Size consistency of a 2-RDM bound: 5 electrons in 4 orbitals of the radical NO[CH]O, far from 5 electrons in 4 orbitals of the radical [CH]=C=NO

A. The radical CH₄NO₂ (SMILES NO[CH]O, with its heavy atoms numbered from the left). Bond lengths in Å: C–O4 1.39. We keep 5 electrons in 4 localized ROHF/cc-pVDZ orbitals of the doublet, and freeze the other 28. Filled in the mean field: 1 = σ(C–O4), 2 = p(O4). Half filled: 3 = sp(C). Empty: 4 = σ*(C–O4).

B. The radical C₂H₂NO (SMILES [CH]=C=NO, with its heavy atoms numbered from the left). Bond lengths in Å: C1–C2 1.22; C2–N 1.28. We keep 5 electrons in 4 localized ROHF/6-31G* orbitals of the doublet, and freeze the other 24. Filled in the mean field: 5 = sp(N), 6 = π(C1–C2–N). Half filled: 7 = p(C1) − p(N). Empty: 8 = π*(C1–C2).

H = Σ h_pq E_pq + ½ Σ (pq|rs)(E_pq E_rs − δ_qr E_ps), where E_pq = a_p†a_q + b_p†b_q, and a and b annihilate up and down electrons. Our bounds are for this finite model, defined by these rounded integrals, with h_pq = h_qp, (pq|rs) = (qp|rs) = (rs|pq) and all others zero. All energies are in millihartree.
h11 = −3474, h22 = −2821, h33 = −1905, h44 = −2156, h55 = −2478, h66 = −1837, h77 = −1987, h88 = −1377, h12 = 6, h13 = 81, h14 = 287, h23 = −110, h24 = 36, h34 = −150, h67 = 307, h68 = 107, h78 = 220
(11|11) = 834, (11|22) = 637, (11|33) = 453, (11|44) = 694, (22|22) = 724, (22|33) = 355, (22|44) = 542, (33|33) = 563, (33|44) = 486, (44|44) = 663, (55|55) = 763, (55|66) = 308, (55|77) = 515, (55|88) = 315, (66|66) = 447, (66|77) = 350, (66|88) = 457, (77|77) = 491, (77|88) = 357, (88|88) = 491
(12|12) = 59, (13|13) = 24, (14|14) = 170, (23|23) = 37, (24|24) = 26, (34|34) = 34, (56|56) = 9, (57|57) = 56, (58|58) = 13, (67|67) = 86, (68|68) = 107, (78|78) = 75
(11|12) = 4, (11|13) = −35, (11|14) = −84, (11|23) = 32, (11|24) = −8, (11|34) = 48, (22|12) = 1, (22|13) = −40, (22|14) = −147, (22|23) = 90, (22|24) = −20, (22|34) = 43, (33|12) = −13, (33|13) = 31, (33|14) = 70, (33|23) = −47, (33|24) = 5, (33|34) = 4, (44|12) = 10, (44|13) = −20, (44|14) = −13, (44|23) = 7, (44|24) = −2, (44|34) = 19, (55|67) = −133, (55|68) = −9, (55|78) = −130, (66|67) = 27, (66|68) = −45, (66|78) = 19, (77|67) = −90, (77|68) = 2, (77|78) = −84, (88|67) = 34, (88|68) = −34, (88|78) = 30
(12|13) = −5, (12|23) = −4, (12|24) = −24, (12|34) = −20, (13|14) = 34, (13|23) = −17, (13|24) = −7, (13|34) = 9, (14|23) = −58, (14|24) = 14, (14|34) = −24, (23|24) = −2, (23|34) = 10, (24|34) = −4, (56|57) = −21, (56|58) = 9, (57|58) = −25, (67|68) = 25, (67|78) = 74, (68|78) = 29

A and B are so far apart that they don't interact, but we treat them as one system, so N = 10. Does the error of a lower bound add over the two, and how cheaply can we bound the energy E of the lowest singlet to within 0.2, using no density matrix that covers a whole molecule? The variational 2-RDM (two-electron reduced density matrix) lower bound, or bootstrap, is a semidefinite program. Its unknowns are the one- and two-body moments (expectation values), and it minimizes ⟨H⟩ under conditions that the true state meets. The moments that it finds, the minimizer, need not be those of any state. They can be taken real, and averaged over spin rotations, the changes of orbitals' signs that leave H unchanged and a common phase of A's orbitals. We start with the sum rules ⟨N⟩ = 10, ⟨E_pq N⟩ = 10⟨E_pq⟩ and ⟨S²⟩ = 0, and with ⟨O†O⟩ ≥ 0 for every O that removes two electrons (the P condition), adds two (Q) or moves one (G). At each step we try further conditions, going on to larger ones, up to a limit, if none gains much. We shortlist them by their results, and from that list keep the cheapest that meets the target, or else the cheapest that gains at least nine tenths as much as the best.

For orbital 1, say, α1 = a1†a1, β1 = b1†b1, α1′ = 1 − α1, n1 = E11, m1 = 2 − n1, q1 = n1 − 1, S1 is its spin, and z1, s1 and d1 project on zero, single and double occupation. A configuration lists the number of electrons in each orbital. The upper bound comes from a trial state, here the lowest singlet eigenvector, at −15609.739. Its main configurations, with their weights rounded down, are 22102210 92.1%, 22102111 4.0%, 22102012 1.3%, 22102120 0.67%, 02122210 0.52%, 22102201 0.51%. Numbers are computed in floating point unless they are called proved. Proved bounds are rounded outwards. Unproved energies and gains can be off by 1 in their last digit, as we round them so that they add up. Working uses the printed numbers, an expectation value given without working uses the unrounded moments, and a 0 may be a small number rounded.

The best way to share the electrons is A with 5 electrons and spin ½, at −8970.579, and B with 5 electrons and spin ½, at −6639.160. On each alone, P, Q and G leave gaps of 0.824 and 1.512, which add up to 2.336. H has no terms that link A and B, so equally good minimizers can differ in the moments that do, and a difference or violation there may cost no energy.

Step 1. P, Q and G give −15612.672, which leaves a gap of 2.933. We show a few of the moments, rounded, in units of 10⁻⁴. We mostly pick ones that differ a lot from the trial state's, or that a test below depends on.
moment | meaning | trial state | minimizer
q7 | excess electrons in orbital 7 | 21 | 77
m1m6 | holes in σ(C–O4) of A times holes in π(C1–C2–N) of B | 11 | 134
m6n8 | holes in π(C1–C2–N) of B times electrons in π*(C1–C2) of B | 985 | 1106
n4m6 | electrons in σ*(C–O4) of A times holes in π(C1–C2–N) of B | 12 | 159
S6·S8 | spin correlation of π(C1–C2–N) of B and π*(C1–C2) of B | 102 | 82
E86² | a pair from π(C1–C2–N) of B to π*(C1–C2) of B | −2256 | −2620
E41E32 | electrons from σ(C–O4) of A to σ*(C–O4) of A and from p(O4) of A to sp(C) of A | 650 | 732
Against the trial state, the minimizer changes the terms of H that move no electrons by +3.86. Among the others, it saves most on moving a pair from π(C1–C2–N) of B to π*(C1–C2) of B (−3.90).

From the trial state to the minimizer, A's mean number of electrons goes 5.0000 → 4.9957, its variance 0.0000 → 0.0008 and its squared spin 0.7500 → 0.7419. A's energy changes by −0.697, and B's by −2.236.

To find the numbered tests, we scan thousands of simple inequalities at the minimizer, and pick a few that it breaks, favouring short ones with a large estimated gain.

(1) X = q7 + n8 − m5 − m6, the electrons in molecule B less 5, takes integer values, so X² ≥ X.
⟨X⟩ = ⟨q7 + n8 − m5 − m6⟩ = 77 + 780 − 18 − 796 = 43
⟨X²⟩ = ⟨1 + m5 + m6 + n8 + 2 z5 + 2 z6 − s7 + 2 d8 + 2 m5m6 − 2 m5q7 − 2 m5n8 − 2 m6q7 − 2 m6n8 + 2 q7n8⟩ = 10000 + 18 + 796 + 780 + 2(9) + 2(192) − 9802 + 2(210) + 2(14) − 2(15) − 2(29) − 2(86) − 2(1106) + 2(−81) = 8
⟨½X(X − 1)⟩ = ½(8) − ½(43) = −17.5, which is impossible. The trial state gives 0.

(2) An odd number of electrons in molecule B leaves a net spin. With Y = m5 + m6 − q7 − n8 and T = S5 − S6 − S7 − S8, Y + 2Tz is odd, so its square is at least 1, and averaging over rotations gives 3Y² + 4T² ≥ 3.
⟨Y²⟩ = ⟨1 + m5 + m6 + n8 + 2 z5 + 2 z6 − s7 + 2 d8 + 2 m5m6 − 2 m5q7 − 2 m5n8 − 2 m6q7 − 2 m6n8 + 2 q7n8⟩ = 10000 + 18 + 796 + 780 + 2(9) + 2(192) − 9802 + 2(210) + 2(14) − 2(15) − 2(29) − 2(86) − 2(1106) + 2(−81) = 8
⟨T²⟩ = ⟨¾ s5 + ¾ s6 + ¾ s7 + ¾ s8 − 2 S5·S6 − 2 S5·S7 − 2 S5·S8 + 2 S6·S7 + 2 S6·S8 + 2 S7·S8⟩ = ¾(0) + ¾(412) + ¾(9802) + ¾(360) − 2(3) − 2(1) − 2(2) + 2(−165) + 2(82) + 2(−179) = 7394.5
⟨3Y² + 4T² − 3⟩ = 3(8) + 4(7394.5) − 30000 = −398, which is impossible. The trial state gives 0.

Erdahl's T1 condition is ⟨O†O + OO†⟩ ≥ 0 for any sum O of products of three annihilators. The three-body terms cancel. T2 is like T1, but for products of a creator followed by two annihilators. Braces limit O to some orbitals. Three sets in braces give the orbitals for each of O's three factors. Doublet or quartet limits O to that spin. A triangle inequality says that the probabilities of an occupation pattern on three spin orbitals and of its opposite have a nonnegative sum.
A condition's cost is its number of Lagrange multipliers: one for an equation or inequality, and r(r + 1)/2 for each spin block with r rows, which makes 6304 for P, Q and G. Its least eigenvalue is that of its matrix at the current minimizer, in the moments' units, with a row for each distinct product of operators. Its gain is the rise in the bound when we add it and solve again.
We usually include T1 or T2 on one whole molecule, drawn at random. To search for good orbitals for another condition, we estimate the gains of many choices, solve with up to three of the most promising, and list the best. Other candidates may just take the orbitals of a numbered test. In all we solve with 12 conditions, and list 9.
condition | cost | least eigenvalue | gain
(1) alone | 1 | – | 0.150
(2) alone | 1 | – | 0.220
T1 on {1,2,3,4} | 220 | −18 | 0.723
T1 on {5,6,7,8} | 220 | −44 | 1.474
doublet T2 on {6,7,8} | 378 | −54 | 1.134
quartet T1 on {2,3,4,5,6,7,8} | 630 | −11 | 0.155
all triangle inequalities | 1120 | −11 | 0.162
quartet T2 on {1,2,3,4,8}†{1,4,7,8}{3,4,7,8} | 1275 | −26 | 0.481
T1 on {1,6,8}{4,7,8}{1,2,6,7} | 1396 | −41 | 1.259
We keep T1 on {5,6,7,8}, and the gap falls to 1.459.

Step 2.
moment | meaning | trial state | minimizer
d4 | σ*(C–O4) of A doubly occupied | 63 | 78
m1n8 | holes in σ(C–O4) of A times electrons in π*(C1–C2) of B | 11 | 89
q3n4 | excess electrons in sp(C) of A times electrons in σ*(C–O4) of A | 20 | −21
q3n8 | excess electrons in sp(C) of A times electrons in π*(C1–C2) of B | 3 | 65
E41E32 | electrons from σ(C–O4) of A to σ*(C–O4) of A and from p(O4) of A to sp(C) of A | 650 | 707

A's mean number of electrons goes 5.0000 → 4.9993, its variance 0.0000 → 0.0005 and its squared spin 0.7500 → 0.7458. A's energy changes by −0.983, and B's by −0.476.

(3) An odd number of electrons in molecule A leaves a net spin. With Y = m1 + m2 − q3 − n4 and T = S1 + S2 + S3 + S4, Y + 2Tz is odd, so 3Y² + 4T² ≥ 3.
⟨Y²⟩ = ⟨1 + m1 + m2 + n4 + 2 z1 + 2 z2 − s3 + 2 d4 + 2 m1m2 − 2 m1q3 − 2 m1n4 − 2 m2q3 − 2 m2n4 + 2 q3n4⟩ = 10000 + 157 + 48 + 171 + 2(63) + 2(5) − 9964 + 2(78) + 2(28) − 2(−12) − 2(292) − 2(27) − 2(50) + 2(−21) = 4
⟨T²⟩ = ⟨¾ s1 + ¾ s2 + ¾ s3 + ¾ s4 + 2 S1·S2 + 2 S1·S3 + 2 S1·S4 + 2 S2·S3 + 2 S2·S4 + 2 S3·S4⟩ = ¾(32) + ¾(38) + ¾(9964) + ¾(15) + 2(−6) + 2(−11) + 2(−15) + 2(−14) + 2(3) + 2(3) ≈ 7457
⟨3Y² + 4T² − 3⟩ = 3(4) + 4(7457) − 30000 = −160, which is impossible. The trial state gives 0.

(4) W = S1·S4 − S2·S4 vanishes unless σ*(C–O4) of A has an unpaired electron. If only orbital 1 has one too, W ≥ −¾, and if only 2 has, W ≥ −¼. If both have, W is 0 in the quartet and ±½√3 in the doublets. So, rounding down, W ≥ −⅞ s4.
⟨⅞ s4 + S1·S4 − S2·S4⟩ = ⅞(15) + (−15) − 3 ≈ −4.9, which is impossible. The trial state gives 7.8. Mixing in 4.9/12.7 ≈ 39% of the trial state would repair it, so alone it can close at most that much of the gap.

We solve with 11 conditions, and list 7.
condition | cost | least eigenvalue | gain
(3) alone | 1 | – | 0.311
(4) alone | 1 | – | 0.021
T1 on {3,4}{1,2,3}{1,3,4} | 146 | −23 | 0.541
quartet T2 on {5,6,7,8} | 300 | −11 | 0.315
quartet T2 on {1,3,4,5}†{1,3,4,5}{2,3,4,5} | 820 | −16 | 0.681
doublet T2 on {1,2,3,4}†{1,3}{1,2,3,4} | 1176 | −31 | 0.709
T2 on {1,2,3,4}†{1,3}{1,2,3,4} | 1386 | −31 | 0.971
We keep T2 on {1,2,3,4}†{1,3}{1,2,3,4}, and the gap falls to 0.488.

Step 3.
moment | meaning | trial state | minimizer
m1n8 | holes in σ(C–O4) of A times electrons in π*(C1–C2) of B | 11 | 151
m5n8 | holes in sp(N) of B times electrons in π*(C1–C2) of B | 12 | 27
n4n8 | electrons in σ*(C–O4) of A times electrons in π*(C1–C2) of B | 12 | 148
S1·S7 | spin correlation of σ(C–O4) of A and orbital 7 | 0 | −23
E87 | an electron from orbital 7 to π*(C1–C2) of B | 999 | 1021

A's mean number of electrons goes 5.0000 → 4.9996, its variance 0.0000 → 0.0004 and its squared spin 0.7500 → 0.7469. A's energy changes by −0.068, and B's by −0.420.

(5) This tests the spins and occupations of σ(C–O4) of A, σ*(C–O4) of A and orbital 7 with the T2 operators u = a7†a1a4, v = b7†a1b4 and w = b7†b1a4, writing (u,v) for ⟨u†v + vu†⟩.
(u,u) = ⟨α1α4α7′ + α1′α4′α7⟩ = ⟨¼ m1 + ¼ n4 − ¼ m1n4 + ¼ m1q7 − ¼ n4q7 + ⅓ S1·S4 − ⅓ S1·S7 − ⅓ S4·S7⟩ = ¼(151) + ¼(162) − ¼(269) + ¼(12) − ¼(25) + ⅓(−17) − ⅓(−23) − ⅓(−29) ≈ 19.4
(v,v) = ⟨α1β4β7′ + α1′β4′β7⟩ = ⟨¼ m1 + ¼ n4 − ¼ m1n4 + ¼ m1q7 − ¼ n4q7 − ⅓ S1·S4 + ⅓ S1·S7 − ⅓ S4·S7⟩ = ¼(151) + ¼(162) − ¼(269) + ¼(12) − ¼(25) − ⅓(−17) + ⅓(−23) − ⅓(−29) ≈ 15.4
(w,w) = ⟨β1α4β7′ + β1′α4′β7⟩ = ⟨¼ m1 + ¼ n4 − ¼ m1n4 + ¼ m1q7 − ¼ n4q7 − ⅓ S1·S4 − ⅓ S1·S7 + ⅓ S4·S7⟩ = ¼(151) + ¼(162) − ¼(269) + ¼(12) − ¼(25) − ⅓(−17) − ⅓(−23) + ⅓(−29) ≈ 11.4
(u,v) = ⟨a4†b7†b4a7⟩ = ⟨−⅔ S4·S7⟩ = −⅔(−29) ≈ 19.3
(u,w) = ⟨a1†b7†b1a7⟩ = ⟨−⅔ S1·S7⟩ = −⅔(−23) ≈ 15.3
(v,w) = ⟨−a1†b4†b1a4⟩ = ⟨⅔ S1·S4⟩ = ⅔(−17) ≈ −11.3
For O = u − v − w, (O,O) = 19.4 + 15.4 + 11.4 − 2(19.3) − 2(15.3) + 2(−11.3) ≈ −46, which is impossible. The trial state gives 5.3.

(6) An odd number of electrons in π(C1–C2–N) of B, orbital 7 and π*(C1–C2) of B leaves a net spin. With Y = 2 m5 + m6 − q7 − n8 and T = S6 + S7 + S8, Y + 2Tz is odd, so 3Y² + 4T² ≥ 3.
⟨Y²⟩ = ⟨1 + 4 m5 + m6 + n8 + 8 z5 + 2 z6 − s7 + 2 d8 + 4 m5m6 − 4 m5q7 − 4 m5n8 − 2 m6q7 − 2 m6n8 + 2 q7n8⟩ = 10000 + 4(23) + 763 + 758 + 8(7) + 2(144) − 9845 + 2(148) + 4(2) − 4(20) − 4(27) − 2(70) − 2(974) + 2(−57) = 26
⟨T²⟩ = ⟨¾ s6 + ¾ s7 + ¾ s8 + 2 S6·S7 + 2 S6·S8 + 2 S7·S8⟩ = ¾(475) + ¾(9845) + ¾(462) + 2(−206) + 2(98) + 2(−208) = 7454.5
⟨3Y² + 4T² − 3⟩ = 3(26) + 4(7454.5) − 30000 = −104, which is impossible. The trial state gives 58. So alone it can close at most 104/162 ≈ 64% of the gap.

We solve with 13 conditions, and list 10.
condition | cost | least eigenvalue | gain
(5) alone | 1 | – | 0.000
(6) alone | 1 | – | 0.036
T2 on {7}†{1}{4} | 4 | −15 | 0.000
T2 on {6,7,8}†{6,7}{7,8} | 276 | −11 | 0.203
doublet T2 on {1,4}†{1,6,8}{4,6,8} | 406 | −17 | 0.000
T1 on {1,2,3,4,8} | 875 | −14 | 0.058
quartet T2 on {6,7,8}†{1,4,6,7,8}{3,4,6,7,8} | 1035 | −17 | 0.203
doublet T2 on {1,2,3,4}†{1,3}{1,2,3,4} | 1176 | 0 | 0.000
quartet T2 on {2,5,6,7,8} | 1275 | −11 | 0.204
T2 on {1,2,3,4} | 2380 | −3.1 | 0.180
The last addition has cut the gain of doublet T2 on {1,2,3,4}†{1,3}{1,2,3,4} from 0.709 to 0.000. We keep T2 on {6,7,8}†{6,7}{7,8}, and the gap falls to 0.285.

Step 4.
moment | meaning | trial state | minimizer
m1n8 | holes in σ(C–O4) of A times electrons in π*(C1–C2) of B | 11 | 141
n4m6 | electrons in σ*(C–O4) of A times holes in π(C1–C2–N) of B | 12 | 145
n4n8 | electrons in σ*(C–O4) of A times electrons in π*(C1–C2) of B | 12 | 143
E41² | a pair from σ(C–O4) of A to σ*(C–O4) of A | −1494 | −1501
E75E85 | electrons from sp(N) of B to orbital 7 and from sp(N) of B to π*(C1–C2) of B | 206 | 239
Against the trial state, the minimizer changes the terms of H that move no electrons by +0.544. Among the others, it saves most on moving two electrons from sp(N) of B to orbital 7 and π*(C1–C2) of B (−0.163), then a pair from σ(C–O4) of A to σ*(C–O4) of A (−0.119), then two electrons from σ(C–O4) of A and p(O4) of A to sp(C) of A and σ*(C–O4) of A (−0.118).

A's mean number of electrons goes 5.0000 → 4.9997, its variance 0.0000 → 0.0001 and its squared spin 0.7500 → 0.7490. A's energy changes by −0.150, and B's by −0.135.

T2′ extends T2 by letting each of its two squares add its own single annihilators, on any of the same orbitals, to O.
We solve with 14 conditions, and list 10.
condition | cost | least eigenvalue | gain
T1 on {1,2,3,4} | 220 | −1.6 | 0.056
quartet T2 on {1,2,3,4} | 300 | −1.4 | 0.056
quartet T1 on {1,2,3,4,5,7,8} | 630 | −8.9 | 0.001
quartet T2 on {1,2,3,4,5} | 1275 | −1.4 | 0.060
quartet T2 on {2,5,6,7,8} | 1275 | −1.3 | 0.001
T2 on {1,2,3,4}†{1,4}{1,2,3,4} | 1386 | −1.5 | 0.060
quartet T1 | 1596 | −9.1 | 0.001
T2 on {1,2,3,4} | 2380 | −2.1 | 0.103
T1 on {1,2,3,4,6,8} | 2695 | −14 | 0.056
T2′ on {1,2,3,4} | 2928 | −4.2 | 0.175
We keep T2 on {1,2,3,4}, and the gap falls to 0.182.

We can ask that a few orbitals have a positive reduced density matrix, with only the electron numbers and spins that the other orbitals can complete. Its higher moments are new unknowns, shared with any other condition on those orbitals.
In place of our additions, the density matrices of {1,2,3,4} and {5,6,7,8} would treat each molecule exactly, cost 1804 and leave 0.000. Since H conserves A's number of electrons, we could also fix it with further sum rules, and take the least of the bounds for all possible numbers. For those nearest the trial state's, P, Q and G alone then give −15222.704 for 4, −15612.224 for 5 and −15048.564 for 6.

Our four additions cost 4262, and meet the target. Leaving out each addition in turn would lose 0.517, 0.000, 0.126 and 0.103. So T2 on {1,2,3,4}†{1,3}{1,2,3,4}, the costliest that the target can spare, could now be dropped, which would save 1386 and leave a gap of 0.182. For comparison, P, Q and G would leave 0.792 with all of T1 at a cost of 15792, or 0.000 with all of T2′ at a cost of 164856.

For the conditions that we kept, the Lagrange multipliers write H as a constant plus terms with nonnegative expectation values (a sum-of-squares certificate, too long to print). Rounding them and the trial state, checking in exact arithmetic and rounding the result outwards proves −15609.921 ≤ E ≤ −15609.739.
Evaluating the certificate in the trial state shows where the remaining gap is, rounded so as to add up: 0.004 in P, 0.020 in Q, 0.053 in G, 0.065 in T1 on {5,6,7,8}, 0.025 in T2 on {6,7,8}†{6,7}{7,8} and 0.015 in T2 on {1,2,3,4}. The other condition has under 0.001.